Delsarte–Yudin and Cohn–Woo three-point bounds for 22 particles on the sphere S² with the long-range repulsion −r^(3/2)

N = 22 classical particles lie on the unit sphere in ℝ³, and r is the chord between two. The energy E sums −r^(3/2) over all 231 pairs, and E₀ is its minimum.

Bounds are rounded outwards (lower ones down, upper ones up). The percentages that pairs and triples leave or close come from the printed bounds.

With t = x·y = 1 − r²/2, a pair has f(t) = −(2 − 2t)^(3/4). The zonal polynomials of S² are P₁ = t, P₂ = (3t² − 1)/2, P₃ = (5t³ − 3t)/2, P₄ = (35t⁴ − 30t² + 3)/8, P₅ = (63t⁵ − 70t³ + 15t)/8, P₆ = (231t⁶ − 315t⁴ + 105t² − 5)/16, … By the addition theorem, each structure factor S_k = 1 + (1/11) Σ_pairs P_k(t) is a sum of squares. For h = Σ c_k P_k,
E = 242 c₀ − 11 h(1) + Σ_pairs (f − h) + 11 Σ_(k≥1) c_k S_k,
so E₀ ≥ 242 c₀ − 11 h(1) if h ≤ f and c₁, c₂, … ≥ 0.

Where should h touch f? The uniform moments are ⟨t^j⟩ = 0, 1/3, 0, 1/5, 0, 1/7, 0, 1/9, … If S₁ to S_m vanished, a particle's 21 partners would have Σ t^j = 22⟨t^j⟩ − 1 = −1, 19/3, −1, 17/5, −1, 15/7, −1, 13/9, … up to j = m. Rule m, the Gauss or Radau quadrature for these sums, puts w partners at each root t of a polynomial. As f's derivatives are nonnegative, its Hermite interpolant there is an h ≤ f. Each has c_k ≥ 0, and proves E₀ ≥ 11 Σ w f. The last column is the rule's own 1 + Σ w P_(m+1)(t), which no real configuration can make negative. All entries are calculated from the unrounded t and w.
m | polynomial | t (w) | f(t) | lower bound | S_(m+1)
1 | 21t + 1 | −1/21 (21) | −1.742 | −402.3 | −9.4
2 | (t + 1)(15t − 4) | −1 (5.21), 4/15 (15.79) | −2.828, −1.333 | −393.60 | −9.8
3 | 27t² + 3t − 8 | −0.603 (10.35), 0.492 (10.65) | −2.396, −1.013 | −391.327 | −6.2
4 | (t + 1)(20t² − 5t − 4) | −1 (2.27), −0.339 (10.52), 0.589 (8.21) | −2.828, −2.094, −0.8627 | −390.818 | −5.8
5 | 65t³ + 15t² − 33t − 3 | −0.796 (5.54), −0.089 (9.02), 0.654 (6.44) | −2.609, −1.792, −0.7591 | −390.6321 | −3.4
6 | (t + 1)(175t³ − 15t² − 75t + 3) | −1 (1.18), −0.634 (6.29), 0.040 (7.86), 0.679 (5.67) | −2.828, −2.430, −1.631, −0.7166 | −390.5888 | −1.5
7 | 105t⁴ + 70t³ − 60t² − 30t + 3 | −0.912 (2.52), −0.527 (5.82), 0.087 (7.2), 0.686 (5.46) | −2.735, −2.310, −1.571, −0.7059 | −390.58196 | 3.2
At m = 8, the rule has a root outside (−1, 1). Rule 7 has S₉ = 6.1, S₁₀ = −2.2, S₁₁ = −0.70, S₁₂ = 1.2, S₁₃ = 0.021. Imposing S_k ≥ 0 up to k = 24 gives −390.58011.

For an explicit h of degree 5, round the nodes to −0.8, −0.8, −0.1, −0.1, 0.65, 0.65 (doubled where h is tangent). Calculated unrounded and shown to 6 decimals, f's divided differences are
order 0: −2.613526, −2.613526, −1.806413, −1.806413, −0.765286, −0.765286
order 1: 1.088969, 1.153019, 1.231645, 1.38817, 1.639898
order 2: 0.0915, 0.112323, 0.208699, 0.335637
order 3: 0.029747, 0.066467, 0.169251
order 4: 0.025324, 0.070885
order 5: 0.031422
h = −2.613526 + 1.088969(t + 0.8) + 0.0915(t + 0.8)² + 0.029747(t + 0.8)²(t + 0.1) + 0.025324(t + 0.8)²(t + 0.1)² + 0.031422(t + 0.8)²(t + 0.1)²(t − 0.65)
= −1.681856 + 1.260073t + 0.151347t² + 0.069046t³ + 0.061459t⁴ + 0.031422t⁵
= −1.619115 + 1.314967 P₁ + 0.136018 P₂ + 0.041583 P₃ + 0.014048 P₄ + 0.00399 P₅.
Here f − h = (t + 0.8)²(t + 0.1)²(t − 0.65)² f⁽⁶⁾(ξ)/720 ≥ 0, h(1) = −0.108509 and E₀ ≥ −390.633.

Could real particles follow rule 7? Call its shells A, B, C, D. The polynomials ℓ_a = Σ ℓ_ak P_k that are 1 on shell a and 0 on the others are 0.0821 − 0.4107 P₁ + 0.2662 P₂ − 0.6509 P₃, 0.3516 − 0.1571 P₁ + 0.3249 P₂ + 1.3958 P₃, 0.2137 − 0.2557 P₁ − 1.3679 P₂ − 1.0895 P₃, 0.3525 + 0.8236 P₁ + 0.7768 P₂ + 0.3446 P₃. Sums of their products would be uniform averages, so a pair in shell c, at t, would carry 22 Σ ℓ_ak ℓ_bk P_k(t)/n_k − ℓ_a(1)δ_bc − ℓ_b(1)δ_ac triangles with the other sides a and b, where n_k = 1, 3, 5, 7 counts harmonics. The table uses the unrounded t and ℓ, and takes each triangle on one of its sides.
ab on c | Gram determinant | count
AA on A | −3.013 | −0.024
AB on A | −1.818 | 0.083
AC on A | −0.527 | −0.194
AD on A | 0.007 | 1.655
BB on A | −0.894 | −0.335
BC on A | −0.034 | 2.449
BD on A | 0.079 | 3.624
CC on A | 0.139 | 4.752
CD on A | −0.418 | 0.194
DD on A | −1.63 | −0.015
BB on B | −0.126 | 1.356
BC on B | 0.485 | 2.131
BD on B | 0.355 | 1.479
CC on B | 0.699 | 1.649
CD on B | 0.182 | 2.36
DD on B | −0.714 | 0.049
CC on C | 0.979 | 1.542
CD on C | 0.525 | 1.663
DD on C | 0.134 | 1.819
DD on D | 0.234 | 2.011
The count is negative for AA on A, AC on A, BB on A and DD on A. The count is positive, although a negative determinant forbids the triangle, for AB on A, BC on A, CD on A, BB on B and DD on B.

For three distinct particles x, y, z let u = x·y, v = x·z, p = y·z − uv and q = (1 − u²)(1 − v²). The zonal polynomials of the azimuths about x become Q₀ = 1, Q₁ = p, Q₂ = 2p² − q, Q₃ = 4p³ − 3pq, Q₄ = 8p⁴ − 8p²q + q², Q₅ = 16p⁵ − 20p³q + 5pq², … Averaged over triples, M_k[i, j] = 20⟨u^i v^j Q_k⟩ + ⟨u^(i+j) (1 − u²)^k⟩ is positive semidefinite, by the same addition theorem, and the Gram determinant requires q ≥ p². A semidefinite program adds this up to total degree D, and interval arithmetic verifies its bound.
D | moments | nearest shells t (w) with w > 0.06, uncertified | lower bound | seconds
14 | 146 | …, −0.51 (3.8), −0.04 (4.1), 0.18 (3.7), 0.68 (3.7), 0.71 (1.6) | −390.57986 | 3.3
16 | 203 | …, −0.04 (3.7), 0.16 (3.8), 0.47 (0.2), 0.67 (3.8), 0.72 (1.5) | −390.57807 | 11

The best of 1000 numerical descents has, numerically, the point group Td, 3 kinds of site (12 + 6 + 4) and the Delaunay coordinations 5 (×12), 6 (×10), with t from −1 to 0.732. Its verified energy gives −390.57807 ≤ E₀ ≤ −390.57375. Random positions average −373.35, so the correlation energy (the amount that the upper bound saves) is 17.22. Pairs alone leave 0.037% of the correlation energy. Triples close 3.9% of that at D = 14 and 32.1% at D = 16, leaving 0.025%.

At D = 16 the gain over pairs (uncertified) falls to 88% without q ≥ p², 90% without M₀, 12% without M₁, 31% without M₂, 40% without M₃, 87% without M₄ and 85% without M₅. These tests don't cover the other constraints. S₁ to S₁₀ are 0, 0, 0, 0.00018, 0.00013, 0.0081, 0.073, 4.2, 3.0, 0 in the relaxed optimum (where 0 means under 10⁻⁴) and 0, 0, 0.00029, 0.00098, 0, 0.012, 0.42, 3.8, 2.7, 0.068 in the trial. On the trial, the certificate's slack comes from penalized triangles (79%) and smaller terms (21%). No pair's slack can exceed the gap, so interval bounds on it show that a ground state has every r ≥ 0.29.